Necessary and sufficient conditions for the well r²e^(−r) + 12e^(−3r) to bind

In the continuum in three dimensions, H = −∇² − g v(r) (ħ = 1, mass ½), with v(r) = r²e^(−r) + 12e^(−3r). For angular momenta ℓ = 0, 1, 2, 3, 4, 6 and 8, bound the coupling at which the first bound state appears.

Bounds and their coefficients are rounded outwards (lower bounds down, sufficient couplings up). The table of lower bounds and the errors come from the printed numbers.

With t = ln r and λ = ℓ + ½, a sector binds exactly when some w(t), which stands for √r times the radial function, has ∫(w′² + λ²w²) dt < g∫q w² dt, where q = r²v. Hölder's inequality and the sharp Sobolev inequality on the line then require g^p I(p) ≥ C(2λ)^(2p−1), with I(p) = ∫q^p dt and C = p^p Γ(p)²/((p − 1)^(p−1) Γ(2p)) (Glaser–Martin–Grosse–Thirring). p = 1 is Bargmann's condition.

I(1) = ∫ [r³e^(−r) + 12r e^(−3r)] dr = 6 + 4/3 = 22/3 ≈ 7.33333, so g ≥ 3λ/11
I(5/4) = ∫ r^(3/2) (r²e^(−r) + 12e^(−3r))^(5/4) dr ≈ 9.15442, so g ≥ 0.43858λ^(6/5)
I(3/2) = ∫ r²(r²e^(−r) + 12e^(−3r))^(3/2) dr ≈ 11.8189, so g ≥ 0.49218λ^(4/3)
I(2) = ∫ [r⁷e^(−2r) + 24r⁵e^(−4r) + 144r³e^(−6r)] dr = 315/16 + 45/64 + 2/3 = 4043/192 ≈ 21.0573, so g ≥ 0.50326λ^(3/2)
I(3) = ∫ [r¹¹e^(−3r) + 36r⁹e^(−5r) + 432r⁷e^(−7r) + 1728r⁵e^(−9r)] dr = 492800/6561 + 2612736/1953125 + 311040/823543 + 2560/6561 ≈ 77.2161, so g ≥ 0.45346λ^(5/3)
I(4) = ∫ [r¹⁵e^(−4r) + 48r¹³e^(−6r) + 864r¹¹e^(−8r) + 6912r⁹e^(−10r) + 20736r⁷e^(−12r)] dr ≈ 309.277, so g ≥ 0.40916λ^(7/4)
I(6) = ∫ [r²³e^(−6r) + 72r²¹e^(−8r) + 2160r¹⁹e^(−10r) + 34560r¹⁷e^(−12r) + 311040r¹⁵e^(−14r) + 1492992r¹³e^(−16r) + 2985984r¹¹e^(−18r)] dr ≈ 5509.24, so g ≥ 0.35501λ^(11/6)
p → ∞ is Hardy's bound. q peaks at r ≈ 4.00, where dq/dr = −r³(r − 4)e^(−r) − 12r(3r − 2)e^(−3r) vanishes, and q ≤ 18033/3845 gives g ≥ 0.21322λ².

The resulting lower bounds on g are:
ℓ | p = 1 | 5/4 | 3/2 | 2 | 3 | 4 | 6 | ∞
0 | 0.136 | 0.1909 | 0.1953 | 0.177 | 0.142 | 0.121 | 0.0996 | 0.0533
1 | 0.409 | 0.713 | 0.845 | 0.924 | 0.891 | 0.831 | 0.746 | 0.479
2 | 0.681 | 1.31 | 1.66 | 1.98 | 2.088 | 2.033 | 1.90 | 1.33
3 | 0.954 | 1.97 | 2.61 | 3.29 | 3.658 | 3.664 | 3.52 | 2.61
4 | 1.22 | 2.66 | 3.65 | 4.80 | 5.56 | 5.688 | 5.59 | 4.31
6 | 1.77 | 4.14 | 5.97 | 8.33 | 10.26 | 10.82 | 10.979 | 9.00
8 | 2.31 | 5.71 | 8.53 | 12.4 | 16.0 | 17.31 | 17.954 | 15.4

As v never rises, the s wave also needs √g ∫√v dr ≥ π/2 (Calogero–Cohn), and ∫√v dr ≈ 5.62955 gives g ≥ 0.077. Martin's s-wave condition is g² ∫v dr ∫r²v dr ≥ 1. Here ∫v dr = 2 + 4 = 6 and ∫r²v dr = 24 + 8/9 = 224/9 ≈ 24.8889, so g ≥ 0.081.

Any trial w gives a sufficient coupling, the left side's integral over the right's. Calogero's has a kink at r = R, and the Sobolev optimizers are smooth.
ℓ = 0: √min(r/R, R/r) with R = 3.6 gives 1/4.3837, or 0.229. √sech(ln(r/3.3)) gives (3π/8)/5.83315, or 0.2020.
ℓ = 1: min(r/R, R/r)^(3/2) with R = 3.8 gives 3/2.4417, or 1.229. sech(3 ln(r/3.7)/2) gives 4/4.24213, or 0.9430.
ℓ = 2: min(r/R, R/r)^(5/2) with R = 3.9 gives 5/1.6653, or 3.01. sech²(5 ln(r/3.7)/4) gives 8/3.790033, or 2.1108.
ℓ = 3: min(r/R, R/r)^(7/2) with R = 3.9 gives 7/1.2510, or 5.60. sech²(7 ln(r/3.8)/4) gives (56/5)/3.02565, or 3.702.
ℓ = 4: min(r/R, R/r)^(9/2) with R = 3.9 gives 9/0.99697, or 9.03. sech³(3 ln(r/3.9)/2) gives (576/35)/2.88556, or 5.7033.
ℓ = 6: min(r/R, R/r)^(13/2) with R = 4 gives 13/0.70561, or 18.5. sech⁵(13 ln(r/3.9)/10) gives (6656/231)/2.61760, or 11.008.
ℓ = 8: min(r/R, R/r)^(17/2) with R = 4 gives 17/0.54445, or 31.3. sech⁵(17 ln(r/3.9)/10) gives (8704/231)/2.09037, or 18.026.

A validated node count gives the true thresholds, and relative errors are measured from the middle of its interval. The table has them for the better upper bound and for the best finite p above. Its last columns share out the latter's loss, unless that is negligible, between the two inequalities, in the true state (uncertified).
ℓ | between | upper bound's error | p | its error | Hölder's share | Sobolev's
0 | 0.20059 and 0.20060 | 0.70% | 3/2 | 2.6% | 81% | 19%
1 | 0.94063 and 0.94064 | 0.25% | 2 | 1.8% | 88% | 12%
2 | 2.10384 and 2.10385 | 0.33% | 3 | 0.75% | 75% | 25%
3 | 3.6895 and 3.6896 | 0.34% | 4 | 0.69% | 62% | 38%
4 | 5.69949 and 5.69950 | 0.067% | 4 | 0.20% | 80% | 20%
6 | 10.9956 and 10.9957 | 0.11% | 6 | 0.15% | 61% | 39%
8 | 17.9957 and 17.9958 | 0.17% | 6 | 0.23% | 58% | 42%